Choosing operators to bound an observable: 5 electrons in 5 orbitals of Ti(CO)₂⁺ with its Ti–C4 bond stretched to 2.65 Å

Ti(CO)₂⁺, bent to 120°, with its Ti–C4 bond stretched from 1.97 to 2.65 Å. It lies in the xy plane. Bond lengths in Å: Ti–C2 1.97; C4–O5 1.15. We keep 5 electrons in 5 localized ROHF/def2-SVP orbitals of the doublet, and freeze the other 44. Filled in the mean field: 1 = π(C4–O5), 2 = π(Ti–C2). Half filled: 3 = dz²(Ti). Empty: 4 = π*(C4–O5), 5 = d(Ti).

Let a_p and b_p remove an up and a down electron from orbital p, and E_pq = a_p†a_q + b_p†b_q. Then H = Σ h_pq E_pq + ½ Σ (pq|rs) (E_pq E_rs − δ_qr E_ps) is defined by these rounded integrals, with h_pq = h_qp and (pq|rs) = (qp|rs) = (rs|pq). Any others are set to zero. That can drop small repulsion integrals. With that and the rounding, this H is only a model of the active space. Energies are in millihartree.
h11 = −1901, h22 = −1718, h33 = −1808, h44 = −1451, h55 = −1830, h12 = −2, h14 = 46, h23 = −20, h24 = 14, h34 = 1
(11|11) = 642, (11|22) = 147, (11|33) = 148, (11|44) = 527, (11|55) = 151, (22|22) = 473, (22|33) = 482, (22|44) = 179, (22|55) = 498, (33|33) = 614, (33|44) = 180, (33|55) = 593, (44|44) = 568, (44|55) = 185, (55|55) = 637
(14|14) = 143, (23|23) = 19, (24|24) = 4, (25|25) = 20, (35|35) = 17
(11|12) = −2, (11|14) = −113, (11|24) = 21, (11|34) = 2, (22|12) = −3, (22|14) = 22, (22|23) = 12, (22|24) = −24, (22|34) = −3, (33|12) = −3, (33|14) = 22, (33|23) = 9, (33|24) = −26, (33|34) = −3, (44|12) = 5, (44|14) = 20, (44|24) = 23, (44|34) = 2, (55|12) = −3, (55|14) = 24, (55|23) = 12, (55|24) = −27, (55|34) = −3
(12|14) = 7, (14|24) = 2, (23|34) = −2, (25|35) = −2, (25|45) = −2

E₀ is the lowest energy of this finite-basis H for 5 electrons with total spin 1/2. ⟨H⟩ is linear in the moments γ_pq = ⟨E_pq⟩ and Γ(pq|rs) = ⟨E_pq E_rs⟩ − δ_qr γ_ps, the spin-free one- and two-electron reduced density matrices (RDMs). As H is real, we can take the state to be real, with γ_pq = γ_qp and Γ(pq|rs) = Γ(rs|pq) = Γ(qp|sr). Minimizing ⟨H⟩ over all values of the moments that meet a chosen set of necessary conditions is a semidefinite program, and gives a lower bound (the variational 2-RDM method, or bootstrap).

Our operators are the excitations E_pq, the triplet excitations M_pq = √6 b_p†a_q, the singlet pairs S_pq = b_q a_p + b_p a_q, the triplet pairs T_pq = √6 a_q a_p, the hole pairs S† and T†, and c_p = √2 a_p and c†. The square roots only clear fractions. Averaging a state over all directions of its spin leaves γ and Γ unchanged, so we always do so, for trial states too. Then γ and Γ determine the averages of our operators' products. Normal ordering gives
⟨E_pq†E_rs⟩ = δ_pr γ_qs + Γ(qp|rs)
⟨M_pq†M_rs⟩ = 3δ_pr γ_qs − Γ(qp|rs) − 2Γ(qs|rp)
⟨S_pq†S_rs⟩ = Γ(pr|qs) + Γ(ps|qr)
For holes, add 2δ_pq w_rs + 2δ_rs w_pq − δ_ps w_rq − δ_rq w_ps to each Γ(pq|rs), where w = δ − γ.

The N-representability conditions that we impose are:
- Sum rules, two for the number of electrons and one for the total spin: Σ γ_pp = 5, Σ_r Γ(pq|rr) = 4γ_pq and Σ Γ(pq|qp) = −4.
- Box bounds: 0 ≤ γ_pp ≤ 2, 0 ≤ Γ(pp|qq) ≤ 4, and any other γ is within ±1 and Γ within ±2.
- ⟨A†A⟩ ≥ 0 for each single operator A above.
- The square O†O has ⟨O†O⟩ ≥ 0 for every real combination O of the operators in a chosen basis, so that their moment matrix ⟨A†B⟩ is positive semidefinite. It has a block for each type of operator, and the constant 1 counts as type E. Complete blocks give the P (S, T), Q (S†, T†) and G (E, M) conditions.

This H is small enough to diagonalize, so we do that first. To make a trial state, we take the main kets of the exact lowest state, and optimize and round their amplitudes. This trial state, which we don't normalize, gives an upper bound. In its kets, pq creates the singlet pair a_p†b_q† + a_q†b_p†, pp creates a_p†b_p†, and a lone p creates a_p†.
ψ = 200|11 22 3⟩ − 29|22 44 3⟩ − 22|11 55 3⟩ + 7|14 22 3⟩ + 3|44 55 3⟩
Its energy is U ≈ −6125.332, and its correlation energy, counted from its first ket, is 23. The orbitals hold 1.96, 1.98, 1.00, 0.04 and 0.02 electrons. By the gap we mean U minus the lower bound, and by a gain or loss a rise or fall of the lower bound. We also solve with complete blocks beforehand, and use that bound and E₀ to judge our progress and decide when to stop.

We want to bound X = γ44 in the lowest state with this number and spin. It is the number of electrons in orbital 4, and is 0.043 in ψ. That lowest state has ⟨H⟩ ≤ U, so we add that to the conditions, and find the least and the greatest X that they allow. We start from 15 operators, add 19 by a greedy search for the energy's bound, and drop 3 that add little to it. That gives this basis:
Block E: 1, E11, E22, E23, E32, E34, E44
Block S: all but S15
Block S†: S11†, S12†, S14†, S24†, S44†
Block T†: T12†, T13†, T14†, T24†, T34†

We first find the interval that complete blocks allow, so that we can stop if ours gets nearly as narrow. At each step we look for single operators or groups of up to three that would rule out the solution at either end, and shortlist them by cheap estimates that use ψ. We try each candidate by solving for both ends again, and keep the one that narrows the interval most per operator. Those that we show or work through are picked afterwards: the winner, the best for each end and for the energy, and a sample that favours the better ones. We give each with the lowest eigenvalue that its block would have at each end's solution, and with what it would gain for the energy's own lower bound. The ends are rounded outwards, and their rises and falls follow from the rounded ends. Choices are made before rounding, and ties or very near ties are broken arbitrarily. Gains, losses and computed bounds follow from the rounded gaps, so a very small gain or loss shows as zero. Moments, matrix entries, weights and other diagnostics are each rounded from unrounded values, so they can disagree in the last digits, or show as zero when small. Numbers are computed in floating point unless they are called proved. Proved bounds are also rounded outwards, and the proof rounds U up. By the minimizer we mean the optimal moments, taken near their analytic centre if they aren't unique.

Step 1. Now 0.004 ≤ X ≤ 0.196, and the gap is 14.32. We try 25 candidates, and show 9.
The solution with the greatest X has Γ(14|33) = 0.96 (0.06 in ψ; coefficient 44 in ⟨H⟩, counting every term with this moment), γ33 = 1.02, γ44 = 0.20, Γ(14|41) = −0.05 and Γ(33|33) = 0.04. For O = E14 − 0.6 E33,
⟨O†O⟩ = [γ44 + Γ(14|41)] + 0.36[γ33 + Γ(33|33)] − 1.2Γ(14|33) = 0.15 + 0.38 − 1.15 = −0.62, against 0.34 in ψ.
add | eigenvalue at the least X | at the greatest | rise of the least X | fall of the greatest | gain for the energy
E13 | −0.59 | −0.41 | 0.000 | 0.000 | 0.05
E14, E33 | −0.39 | −0.75 | 0.003 | 0.039 | 4.36
E14, E33, E55 | −0.54 | −1.3 | 0.003 | 0.039 | 4.36
E33 | −0.38 | −0.29 | 0.002 | 0.014 | 2.76
E55 | −0.36 | −0.22 | 0.002 | 0.014 | 2.76
M12, M21 | −5.3 | −3.2 | 0.000 | 0.005 | 0.73
M12, M21, M33 | −5.9 | −3.7 | 0.000 | 0.005 | 0.73
M13, M43 | −0.025 | −0.72 | 0.000 | 0.010 | 0.85
S55† | −0.25 | −0.20 | 0.000 | 0.005 | 0.71
We keep E14 and E33.

Step 2. Now 0.007 ≤ X ≤ 0.157, and the gap is 9.96. We try 21 candidates, and show 8.
The solution with the greatest X has Γ(11|11) = 1.85 (1.95 in ψ) and Γ(14|14) = −0.40 (−0.28 in ψ; coefficient 143 in ⟨H⟩). For A = S11†, B = S44† and C = S34†,
⟨A†A⟩ = 4 − 4γ11 + 2Γ(11|11) = 0.179
⟨A†B⟩ = 2Γ(14|14) = −0.80, ⟨B†B⟩ = 4 − 4γ44 + 2Γ(44|44) = 3.57
⟨A†C⟩ = 2Γ(13|14) = −0.13, ⟨B†C⟩ = −2γ34 + 2Γ(34|44) = −0.62, ⟨C†C⟩ = 2 − γ33 − γ44 + Γ(33|44) + Γ(34|43) = 1.20
So O = A + 0.3B + 0.2C has ⟨O†O⟩ = −0.058, against 0.13 in ψ.
add | at the least | at the greatest | rise | fall | energy
E12 | −1.0 | −0.74 | 0.000 | 0.001 | 0.08
E12, E21 | −1.9 | −1.3 | 0.000 | 0.008 | 0.82
E24 | −0.12 | −0.42 | 0.000 | 0.006 | 0.50
M12, M21 | −5.4 | −3.6 | 0.000 | 0.006 | 0.73
M12, M24 | −0.090 | −0.38 | 0.000 | 0.002 | 0.30
M23, M32 | −0.26 | 0.34 | 0.001 | 0.000 | 0.03
S22† | −3.7 | −2.7 | 0.000 | 0.010 | 1.11
S34† | −0.0026 | −0.061 | 0.000 | 0.000 | 0.01
We keep S22†, which puts a singlet pair into π(Ti–C2).

Step 3. Now 0.0076 ≤ X ≤ 0.1463, and the gap is 8.85. We try 22 candidates, and show 8.
The solution with the greatest X has Γ(22|22) = 1.24 (1.98 in ψ), Γ(23|23) = −0.22 (0.00 in ψ; coefficient 19 in ⟨H⟩), γ22 = 1.62, γ33 = 0.96 and Γ(33|33) = 0.04. For O = S22† + 0.7 S33†,
⟨O†O⟩ = [4 − 4γ22 + 2Γ(22|22)] + 0.49[4 − 4γ33 + 2Γ(33|33)] + 2.8Γ(23|23) = 0.00 + 0.12 − 0.62 = −0.50, against 0.048 in ψ.
add | at the least | at the greatest | rise | fall | energy
E24 | −0.13 | −0.34 | 0.0003 | 0.0139 | 0.58
E41 | −0.010 | −0.077 | 0.0002 | 0.0026 | 0.33
E42 | −0.0079 | −0.12 | 0.0001 | 0.0043 | 0.32
M11, M13, M21 | −3.4 | −2.4 | 0.0001 | 0.0005 | 0.11
M24, M55 | −0.14 | −0.21 | 0.0002 | 0.0016 | 0.28
S15 | −0.69 | −0.36 | 0.0000 | 0.0000 | 0.00
S33† | −0.58 | −0.34 | 0.0039 | 0.0093 | 1.92
S55† | −0.20 | −0.15 | 0.0033 | 0.0135 | 1.76
We keep S55†, which puts a singlet pair into d(Ti).

Step 4. Now 0.0109 ≤ X ≤ 0.1328, and the gap is 7.09. We try 20 candidates, and show 7.
The solution with the greatest X has Γ(22|22) = 1.32 (1.98 in ψ), Γ(23|23) = −0.24 (0.00 in ψ; coefficient 19 in ⟨H⟩), γ22 = 1.65, γ33 = 0.98 and Γ(33|33) = 0.05. For O = S22† + 0.9 S33†,
⟨O†O⟩ = [4 − 4γ22 + 2Γ(22|22)] + 0.81[4 − 4γ33 + 2Γ(33|33)] + 3.6Γ(23|23) = 0.04 + 0.15 − 0.86 = −0.67, against 0.048 in ψ.
add | at the least | at the greatest | rise | fall | energy
E21 | −0.37 | −0.19 | 0.0000 | 0.0010 | 0.01
E24 | −0.16 | −0.32 | 0.0006 | 0.0142 | 0.66
E41 | −0.013 | −0.073 | 0.0004 | 0.0026 | 0.38
E43 | −0.0048 | −0.14 | 0.0001 | 0.0037 | 0.25
S33† | −0.60 | −0.39 | 0.0065 | 0.0158 | 2.52
S34† | −0.0035 | −0.23 | 0.0000 | 0.0006 | 0.04
T23† | −0.72 | −0.30 | 0.0000 | 0.0000 | 0.00
We keep S33†, which puts a singlet pair into dz²(Ti).

Step 5. Now 0.0174 ≤ X ≤ 0.1170, and the gap is 4.57. We try 20 candidates, and show 9.
The solution with the greatest X has Γ(24|43) = 0.149 (0.00 in ψ; coefficient 0 in ⟨H⟩), Γ(22|34) = 0.485 (0.00 in ψ; coefficient −6 in ⟨H⟩), γ22 = 1.69, γ24 = −0.141, γ44 = 0.117, Γ(22|22) = 1.41, Γ(22|24) = −0.147, Γ(24|42) = 0.103 and Γ(34|43) = 0.116. For O = E34 − 0.9 E24 − 0.2 E22,
⟨O†O⟩ = [γ44 + Γ(34|43)] + 0.81[γ44 + Γ(24|42)] + 0.04[γ22 + Γ(22|22)] − 1.8Γ(24|43) − 0.4Γ(22|34) + 0.36[γ24 + Γ(22|24)] = 0.233 + 0.178 + 0.124 − 0.268 − 0.194 − 0.104 = −0.031, against 0.18 in ψ.
add | at the least | at the greatest | rise | fall | energy
E12 | −0.18 | −0.18 | 0.0001 | 0.0001 | 0.00
E13 | −0.91 | −0.60 | 0.0002 | 0.0006 | 0.09
E24 | −0.036 | −0.12 | 0.0002 | 0.0094 | 0.30
E31 | −0.52 | −0.33 | 0.0002 | 0.0008 | 0.11
E41 | −0.018 | −0.070 | 0.0007 | 0.0027 | 0.28
E43 | −0.052 | −0.26 | 0.0012 | 0.0079 | 0.60
M11, M13 | −3.0 | −2.5 | 0.0002 | 0.0005 | 0.09
S13† | −2.0 | −1.5 | 0.0002 | 0.0011 | 0.14
T23† | −0.66 | −0.30 | 0.0000 | 0.0000 | 0.00
We keep E24, which moves an electron from π*(C4–O5) to π(Ti–C2).

Step 6. Now 0.0176 ≤ X ≤ 0.1076, and the gap is 4.27. We try 19 candidates, and show 8.
The solution with the greatest X has Γ(11|11) = 1.90 (1.95 in ψ) and Γ(14|14) = −0.39 (−0.28 in ψ; coefficient 143 in ⟨H⟩). For A = S11†, B = S44† and C = S34†,
⟨A†A⟩ = 4 − 4γ11 + 2Γ(11|11) = 0.161
⟨A†B⟩ = 2Γ(14|14) = −0.773, ⟨B†B⟩ = 4 − 4γ44 + 2Γ(44|44) = 3.73
⟨A†C⟩ = 2Γ(13|14) = −0.10, ⟨B†C⟩ = −2γ34 + 2Γ(34|44) = −0.32, ⟨C†C⟩ = 2 − γ33 − γ44 + Γ(33|44) + Γ(34|43) = 1.14
So O = A + 0.2B + 0.1C has ⟨O†O⟩ = −0.020, against 0.022 in ψ.
add | at the least | at the greatest | rise | fall | energy
E21 | −0.45 | −0.49 | 0.0000 | 0.0002 | 0.01
E42 | −0.00022 | −0.0059 | 0.0002 | 0.0017 | 0.07
E43 | −0.052 | −0.26 | 0.0018 | 0.0089 | 0.81
M11, M13 | −3.0 | −3.0 | 0.0001 | 0.0003 | 0.05
M14, M41 | −0.0050 | 0.014 | 0.0015 | 0.0000 | 0.40
M24, M33 | −0.020 | −0.18 | 0.0001 | 0.0029 | 0.20
S34† | −0.0031 | −0.055 | 0.0000 | 0.0002 | 0.02
T23, T24, T34 | −0.034 | −0.25 | 0.0005 | 0.0047 | 0.33
We keep E43, which moves an electron from dz²(Ti) to π*(C4–O5).

Step 7. Now 0.0194 ≤ X ≤ 0.0987, and the gap is 3.46. We try 19 candidates, and show 8.
The solution with the greatest X has Γ(14|33) = 0.131 (0.06 in ψ; coefficient 44 in ⟨H⟩), Γ(14|14) = −0.40 (−0.28 in ψ; coefficient 143 in ⟨H⟩), γ11 = 1.91, γ14 = 0.085, γ33 = 0.974, γ44 = 0.099, Γ(14|41) = 0.000 and Γ(33|33) = 0.01. For O = E14 − 0.6 E33 + 0.2 E41 + 0.5,
⟨O†O⟩ = [γ44 + Γ(14|41)] + 0.36[γ33 + Γ(33|33)] + 0.04[γ11 + Γ(14|41)] + 0.25 − 1.44Γ(14|33) + 0.4Γ(14|14) + 1.2γ14 − 0.6γ33 = 0.780 (diagonal) − 0.831 (cross terms) = −0.051, against 0.0070 in ψ.
add | at the least | at the greatest | rise | fall | energy
E41 | −0.011 | −0.063 | 0.0010 | 0.0038 | 0.49
M11, M13 | −0.35 | −0.53 | 0.0000 | 0.0001 | 0.00
M14, M44 | −0.0047 | 0.010 | 0.0013 | 0.0000 | 0.32
M41, M44 | −0.0048 | 0.014 | 0.0013 | 0.0000 | 0.31
S15 | −0.033 | −0.058 | 0.0000 | 0.0000 | 0.00
S23† | −0.23 | −0.37 | 0.0002 | 0.0017 | 0.12
S34† | −0.046 | −0.15 | 0.0000 | 0.0009 | 0.06
T23† | −0.017 | −0.030 | 0.0000 | 0.0000 | 0.00
We keep E41, which moves an electron from π(C4–O5) to π*(C4–O5).

Step 8. Now 0.0204 ≤ X ≤ 0.0949, and the gap is 2.974. We try 16 candidates, and show 7.
The solution with the greatest X has Γ(12|13) = 0.24 (0.00 in ψ; coefficient 0 in ⟨H⟩), γ11 = 1.91, γ22 = 1.73, γ33 = 0.98, Γ(11|11) = 1.91, Γ(22|33) = 1.73 and Γ(23|32) = −0.97. For O = S23† − 0.9 S11†,
⟨O†O⟩ = [2 − γ22 − γ33 + Γ(22|33) + Γ(23|32)] + 0.81[4 − 4γ11 + 2Γ(11|11)] − 3.6Γ(12|13) = 0.05 + 0.15 − 0.86 = −0.66, against 0.078 in ψ.
add | at the least | at the greatest | rise | fall | energy
E13 | −0.14 | −0.31 | 0.0000 | 0.0000 | 0.001
E31 | −0.012 | −0.055 | 0.0001 | 0.0001 | 0.010
E42 | −0.0037 | −0.010 | 0.0002 | 0.0012 | 0.071
M11, M44 | −0.0045 | 0.0060 | 0.0013 | 0.0000 | 0.207
M12, M23 | −2.5 | −0.77 | 0.0000 | 0.0000 | 0.000
M22, M44 | −0.010 | −0.058 | 0.0003 | 0.0016 | 0.221
S23† | −0.33 | −0.44 | 0.0003 | 0.0013 | 0.104
We keep S23†, which puts a singlet pair into π(Ti–C2) and dz²(Ti).

Step 9. Now 0.0207 ≤ X ≤ 0.0936, and the gap is 2.870. We try 16 candidates, and show 8.
The solution with the greatest X has Γ(12|32) = 0.64 (0.00 in ψ; coefficient 0 in ⟨H⟩), γ11 = 1.91, γ22 = 1.73, Γ(12|21) = −1.62 and Γ(23|32) = −0.98. For O = E21 − 0.7 E32,
⟨O†O⟩ = [γ11 + Γ(12|21)] + 0.49[γ22 + Γ(23|32)] − 1.4Γ(12|32) = 0.29 + 0.37 − 0.90 = −0.24, against 0.51 in ψ.
add | at the least | at the greatest | rise | fall | energy
E21 | −0.033 | −0.27 | 0.0000 | 0.0000 | 0.006
E42 | −0.0054 | −0.0090 | 0.0002 | 0.0011 | 0.071
M11, M44 | −0.0048 | 0.0048 | 0.0014 | 0.0000 | 0.214
M12, M23 | −0.0037 | −1.7 | 0.0000 | 0.0000 | 0.000
M13, M23 | −0.22 | −0.078 | 0.0000 | 0.0000 | 0.000
M22, M44 | −0.011 | −0.061 | 0.0002 | 0.0018 | 0.230
M44, M55 | −0.013 | −0.070 | 0.0002 | 0.0018 | 0.192
S34† | −0.047 | −0.070 | 0.0001 | 0.0003 | 0.026
We keep E42, which moves an electron from π(Ti–C2) to π*(C4–O5).

Step 10. Now 0.0209 ≤ X ≤ 0.0925, and the gap is 2.799. We try 15 candidates, and show 9.
The solution with the greatest X has Γ(24|42) = 0.086 (−0.04 in ψ; coefficient 4 in ⟨H⟩), Γ(44|44) = 0.083 (0.04 in ψ), γ22 = 1.74 (1.98 in ψ), γ44 = 0.092, Γ(22|22) = 1.51 and Γ(22|44) = 0.09. For O = M44 + 0.4 M22,
⟨O†O⟩ = [3γ44 − 3Γ(44|44)] + 0.16[3γ22 − 3Γ(22|22)] − 0.8[Γ(22|44) + 2Γ(24|42)] = 0.027 + 0.110 − 0.210 = −0.073, against 0.0071 in ψ.
add | at the least | at the greatest | rise | fall | energy
E12 | −0.040 | −0.66 | 0.0002 | 0.0000 | 0.046
E13 | −0.068 | −0.23 | 0.0000 | 0.0000 | 0.000
E21 | −0.015 | −0.31 | 0.0000 | 0.0001 | 0.005
E31 | −0.00071 | −0.017 | 0.0000 | 0.0001 | 0.001
M11, M44 | −0.0048 | 0.0038 | 0.0014 | 0.0000 | 0.211
M13, M23 | −0.12 | −0.39 | 0.0000 | 0.0000 | 0.000
M22, M44 | −0.010 | −0.063 | 0.0002 | 0.0018 | 0.209
S13† | −0.13 | −1.4 | 0.0000 | 0.0001 | 0.001
T24, T34 | −0.016 | −0.14 | 0.0000 | 0.0006 | 0.033
We keep M22 and M44.

Step 11. Now 0.0211 ≤ X ≤ 0.0907, and the gap is 2.590. We try 25 candidates, and show 9.
The solution with the greatest X has Γ(11|55) = 0.46 (0.05 in ψ) and Γ(45|54) = 0.09 (0.00 in ψ; coefficient 0 in ⟨H⟩). For A = M44, B = M11 and C = M55,
⟨A†A⟩ = 3γ44 − 3Γ(44|44) = 0.04
⟨A†B⟩ = −Γ(11|44) − 2Γ(14|41) = −0.02, ⟨B†B⟩ = 3γ11 − 3Γ(11|11) = 0.02
⟨A†C⟩ = −Γ(44|55) − 2Γ(45|54) = −0.27, ⟨B†C⟩ = −Γ(11|55) − 2Γ(15|51) = −0.16, ⟨C†C⟩ = 3γ55 − 3Γ(55|55) = 0.64
So O = A + 0.8B + 0.5C has ⟨O†O⟩ = −0.22, against less than 0.001 in ψ.
add | at the least | at the greatest | rise | fall | energy
E13 | −0.025 | −0.11 | 0.0000 | 0.0000 | 0.000
M11 | −0.013 | −0.045 | 0.0017 | 0.0024 | 0.339
M11, M55 | −0.026 | −0.13 | 0.0023 | 0.0073 | 0.611
M12 | −0.00021 | −0.0012 | 0.0000 | 0.0001 | 0.001
M14 | −0.0029 | −0.0011 | 0.0008 | 0.0000 | 0.094
M33 | −0.0013 | −0.017 | 0.0002 | 0.0007 | 0.084
M41 | −0.0027 | −0.012 | 0.0009 | 0.0005 | 0.129
S13† | −0.077 | −0.41 | 0.0000 | 0.0000 | 0.002
T13, T34 | −0.0044 | −0.025 | 0.0000 | 0.0004 | 0.018
We keep M11 and M55.

Step 12. Now 0.0234 ≤ X ≤ 0.0834, and the gap is 1.979. We try 23 candidates, and show 7.
The solution with the greatest X has Γ(11|11) = 1.92 (1.95 in ψ) and Γ(14|14) = −0.37 (−0.28 in ψ; coefficient 143 in ⟨H⟩). For A = S11†, B = S44† and C = S34†,
⟨A†A⟩ = 4 − 4γ11 + 2Γ(11|11) = 0.1436
⟨A†B⟩ = 2Γ(14|14) = −0.7392, ⟨B†B⟩ = 4 − 4γ44 + 2Γ(44|44) = 3.812
⟨A†C⟩ = 2Γ(13|14) = 0.070, ⟨B†C⟩ = −2γ34 + 2Γ(34|44) = −0.06, ⟨C†C⟩ = 2 − γ33 − γ44 + Γ(33|44) + Γ(34|43) = 1.09
So O = A + 0.2B − 0.05C has ⟨O†O⟩ = −0.0027, against 0.014 in ψ.
add | at the least | at the greatest | rise | fall | energy
M14 | −0.0033 | −0.0069 | 0.0001 | 0.0002 | 0.026
M23 | −0.0039 | −0.062 | 0.0001 | 0.0003 | 0.017
M23, M24 | −0.031 | −0.11 | 0.0001 | 0.0008 | 0.042
M33 | −0.0031 | −0.032 | 0.0010 | 0.0057 | 0.325
M43 | −0.00019 | −0.0020 | 0.0001 | 0.0003 | 0.016
S15 | −0.019 | −0.0010 | 0.0000 | 0.0000 | 0.000
S34† | −0.010 | −0.010 | 0.0001 | 0.0001 | 0.011
We keep M33, which flips the spin in dz²(Ti).

We have added 15 operators. We stop here, because little is left to gain in this way. A greedy search for the energy's bound, in which we allow larger groups, would have added E14, E24, E33, E41, E43, M11, M22, M33, M34, M44, M55, S22†, S23†, S33† and S55† instead.
basis | least X | greatest X | energy's gap
chosen for X | 0.024 | 0.078 | 1.654
chosen for the energy | 0.024 | 0.078 | 1.637
complete | 0.025 | 0.076 | 1.506

For a proof, we bound H + fX from below with our basis, where 1/|f| is about the multiplier of the energy condition at each end. The certificates, rounded to rational numbers and verified in exact arithmetic, prove that in every state with this number and spin:
⟨H⟩ + 170X ≥ −6121.19, so ⟨H⟩ ≤ −6125.33 gives X ≥ 0.024.
⟨H⟩ − 94X ≥ −6132.64, so ⟨H⟩ ≤ −6125.33 gives X ≤ 0.078.
So we have proved 0.024 ≤ X ≤ 0.078 in the lowest state of this H with this number and spin. The exact state from our earlier diagonalization has X ≈ 0.045.